Counting the bound states of a Morse-like well

A particle on the line has H = −d²/dx² + V with V = (1/4)e^(−4x) − e^(−x) (ħ²/2m = 1). How many levels E₀ < E₁ < … lie below the continuum? Also enclose the highest of them.

Bounds are rounded outwards (lower ones down, upper ones up). Gaps and percentages come from the rounded numbers as printed.

Put y = e^(−x) > 0, so that y′ = −y and V = y⁴/4 − y. The continuum starts at 0, which is also the min–max value of any level that doesn't exist.

The Morse potential V₀ = y² − 3y has levels eₙ = −(1 − n)² for n < 1, and a continuum from 0. Since
  V − V₀ = y⁴/4 − y² + 2y = y(y − 3/2)²(y/4 + 3/4) + 11y²/16 + 5y/16 ≥ 0
min–max gives E₁ ≥ 0. So there is at most one level.

Take ψ = (1 + 5y/3)φ with φ = y^(1/6) e^(−5y/3), so that ψ′/φ = 25y²/9 − 5y/18 − 1/6. Averaging over the normalized φ², ⟨yⁿ⁺¹⟩/⟨yⁿ⟩ = (3n + 1)/10, so ⟨y⟩ = 1/10, ⟨y²⟩ = 1/25, ⟨y³⟩ = 7/250, ⟨y⁴⟩ = 7/250, ⟨y⁵⟩ = 91/2500 and ⟨y⁶⟩ = 182/3125. Then
  norm = ⟨25y²/9 + 10y/3 + 1⟩ = 1/9 + 1/3 + 1 = 13/9
  kinetic = ⟨625y⁴/81 − 125y³/81 − 275y²/324 + 5y/54 + 1/36⟩ = 35/162 − 7/162 − 11/324 + 1/108 + 1/36 = 19/108
  potential = ⟨25y⁶/36 + 5y⁵/6 + y⁴/4 − 25y³/9 − 10y²/3 − y⟩ = 91/2250 + 91/3000 + 7/1000 − 7/90 − 2/15 − 1/10 = −7/30
and E₀ ≤ (19/108 − 7/30)/(13/9) = −31/780 < −0.0397. That is below 0, so the count is exactly one.

For real W(x), integrating ‖ψ′ + Wψ‖² by parts gives H = A†A + U, with A = d/dx + W and U = V + W′ − W². As A†A ≥ 0, E₀ ≥ inf U, and a number lies under U if the difference can be written with no negative term. With W = ky² + by + a, U = (1/4 − k²)y⁴ − 2bky³ − (2ak + b² + 2k)y² − (2ab + b + 1)y − a², and inf U is largest near a = 0.210, b = −0.655 and k = −0.317. For W = −3y²/10 − 2y/3 + 13/60,
  W′ = 3y²/5 + 2y/3 and W² = 9y⁴/100 + 2y³/5 + 283y²/900 − 13y/45 + 169/3600
  U = 4y⁴/25 − 2y³/5 + 257y²/900 − 2y/45 − 169/3600
  U + 1/20 = (4/25)(y² − 5y/4 + 1/10)² + (4/1125)(y − 5/8)² + 1/15000 ≥ 0
so E₀ ≥ −1/20 = −0.05.

So −0.0500 ≤ E₀ ≤ −0.0397, a gap of 25% of its binding energy. Numerically (uncertified) E₀ ≈ −0.04149. On the same scale the lower bound misses it by 21%, and the upper by 4.3%.